Testing 13 moments of four fermion modes

The c are fermion operators, and n = c†c. Does any state have these means?
  (a) ⟨n₁⟩ = 0.3, ⟨n₂⟩ = 0.7, ⟨n₃⟩ = 0.45, ⟨n₄⟩ = 0.55, ⟨n₁n₄⟩ = 0.15, ⟨n₂n₄⟩ = 0.45, ⟨n₃n₄⟩ = 0.05, ⟨c†₁c₂⟩ = 0.15, ⟨c†₁c₃⟩ = 0.15, ⟨c†₂c₃⟩ = 0.25, ⟨n₄c†₁c₂⟩ = 0.15, ⟨n₄c†₁c₃⟩ = 0.05, ⟨n₄c†₂c₃⟩ = 0.15
  (b) ⟨n₁⟩ = 0.5, ⟨n₂⟩ = 0.5, ⟨n₃⟩ = 0.4, ⟨n₄⟩ = 0.4, ⟨n₁n₄⟩ = 0.1, ⟨n₂n₄⟩ = 0.1, ⟨n₃n₄⟩ = 0.4, ⟨c†₁c₂⟩ = −0.1, ⟨c†₁c₃⟩ = 0.4, ⟨c†₂c₃⟩ = −0.2, ⟨n₄c†₁c₂⟩ = −0.3, ⟨n₄c†₁c₃⟩ = 0.2, ⟨n₄c†₂c₃⟩ = −0.2
  (c) ⟨n₁⟩ = 0.58, ⟨n₂⟩ = 0.52, ⟨n₃⟩ = 0.28, ⟨n₄⟩ = 0.62, ⟨n₁n₄⟩ = 0.52, ⟨n₂n₄⟩ = 0.42, ⟨n₃n₄⟩ = 0.28, ⟨c†₁c₂⟩ = 0.16, ⟨c†₁c₃⟩ = −0.12, ⟨c†₂c₃⟩ = 0.16, ⟨n₄c†₁c₂⟩ = 0.12, ⟨n₄c†₁c₃⟩ = −0.46, ⟨n₄c†₂c₃⟩ = −0.06
  (d) ⟨n₁⟩ = 0.15, ⟨n₂⟩ = 0.9, ⟨n₃⟩ = 0.1, ⟨n₄⟩ = 0.85, ⟨n₁n₄⟩ = 0.05, ⟨n₂n₄⟩ = 0.8, ⟨n₃n₄⟩ = 0, ⟨c†₁c₂⟩ = 0.15, ⟨c†₁c₃⟩ = 0.05, ⟨c†₂c₃⟩ = 0.05, ⟨n₄c†₁c₂⟩ = 0.2, ⟨n₄c†₁c₃⟩ = 0, ⟨n₄c†₂c₃⟩ = 0

(a) For A = x₁·c†₁c†₄ + x₂·c†₂c†₄ + x₃·c†₃c†₄ with real x, every state has ⟨A†A⟩ = xᵀMx ≥ 0 (the Q condition). Here Mᵢⱼ is the real part of ⟨Oᵢ†Oⱼ⟩, for the operators O in A. The given means are real, so the adjoint of each operator has the same mean:
  M₁₁ = 1 − ⟨n₁⟩ − ⟨n₄⟩ + ⟨n₁n₄⟩; M₁₂ = −⟨c†₁c₂⟩ + ⟨n₄c†₁c₂⟩; M₁₃ = −⟨c†₁c₃⟩ + ⟨n₄c†₁c₃⟩
  M₂₂ = 1 − ⟨n₂⟩ − ⟨n₄⟩ + ⟨n₂n₄⟩; M₂₃ = −⟨c†₂c₃⟩ + ⟨n₄c†₂c₃⟩
  M₃₃ = 1 − ⟨n₃⟩ − ⟨n₄⟩ + ⟨n₃n₄⟩
With the given numbers, M = [[0.3, 0, −0.1], [0, 0.2, −0.1], [−0.1, −0.1, 0.05]]. No principal 2 × 2 minor is negative. Completing squares,
  20xᵀMx = (2x₂ − x₃)² + (2/3)(3x₁ − x₃)² − (2/3)x₃².

The squared forms are independent, so a negative coefficient makes xᵀMx negative for some x, and no state has these means. For example, A = c†₁c†₄ + c†₂c†₄ + 2c†₃c†₄ demands 6 − ⟨n₁⟩ − ⟨n₂⟩ − 4⟨n₃⟩ − 6⟨n₄⟩ − 2⟨c†₁c₂⟩ − 4⟨c†₁c₃⟩ − 4⟨c†₂c₃⟩ + ⟨n₁n₄⟩ + ⟨n₂n₄⟩ + 4⟨n₃n₄⟩ + 2⟨n₄c†₁c₂⟩ + 4⟨n₄c†₁c₃⟩ + 4⟨n₄c†₂c₃⟩ ≥ 0, but 6 − 0.3 − 0.7 − 4·0.45 − 6·0.55 − 2·0.15 − 4·0.15 − 4·0.25 + 0.15 + 0.45 + 4·0.05 + 2·0.15 + 4·0.05 + 4·0.15 = −0.1.

(b) With the given numbers, M = [[0.2, −0.2, −0.2], [−0.2, 0.2, 0], [−0.2, 0, 0.6]]. Completing squares,
  5xᵀMx = (−x₁ + x₂)² + (1/3)(−x₁ + 3x₃)² − (1/3)x₁².

No state has these means: A = 2c†₁c†₄ + 2c†₂c†₄ + c†₃c†₄ demands 9 − 4⟨n₁⟩ − 4⟨n₂⟩ − ⟨n₃⟩ − 9⟨n₄⟩ − 8⟨c†₁c₂⟩ − 4⟨c†₁c₃⟩ − 4⟨c†₂c₃⟩ + 4⟨n₁n₄⟩ + 4⟨n₂n₄⟩ + ⟨n₃n₄⟩ + 8⟨n₄c†₁c₂⟩ + 4⟨n₄c†₁c₃⟩ + 4⟨n₄c†₂c₃⟩ ≥ 0, but 9 − 4·0.5 − 4·0.5 − 0.4 − 9·0.4 − 8·(−0.1) − 4·0.4 − 4·(−0.2) + 4·0.1 + 4·0.1 + 0.4 + 8·(−0.3) + 4·0.2 + 4·(−0.2) = −0.2.

(c) With the given numbers, M = [[0.32, −0.04, −0.34], [−0.04, 0.28, −0.22], [−0.34, −0.22, 0.38]]. Completing squares,
  50xᵀMx = (1/14)(−2x₁ + 14x₂ − 11x₃)² + (10/77)(11x₁ − 13x₃)² − (255/22)x₃².

No state has these means: A = c†₁c†₄ + c†₂c†₄ + c†₃c†₄ demands 3 − ⟨n₁⟩ − ⟨n₂⟩ − ⟨n₃⟩ − 3⟨n₄⟩ − 2⟨c†₁c₂⟩ − 2⟨c†₁c₃⟩ − 2⟨c†₂c₃⟩ + ⟨n₁n₄⟩ + ⟨n₂n₄⟩ + ⟨n₃n₄⟩ + 2⟨n₄c†₁c₂⟩ + 2⟨n₄c†₁c₃⟩ + 2⟨n₄c†₂c₃⟩ ≥ 0, but 3 − 0.58 − 0.52 − 0.28 − 3·0.62 − 2·0.16 − 2·(−0.12) − 2·0.16 + 0.52 + 0.42 + 0.28 + 2·0.12 + 2·(−0.46) + 2·(−0.06) = −0.22.

(d) With the given numbers, M = [[0.05, 0.05, −0.05], [0.05, 0.05, −0.05], [−0.05, −0.05, 0.05]]. Completing squares,
  20xᵀMx = (x₁ + x₂ − x₃)².

No square has a negative coefficient, which proves nothing by itself. But the means are those of |1100⟩ + |1010⟩ + |1001⟩ − |0110⟩ + 4|0101⟩ (created in the order of the modes), of squared norm 20.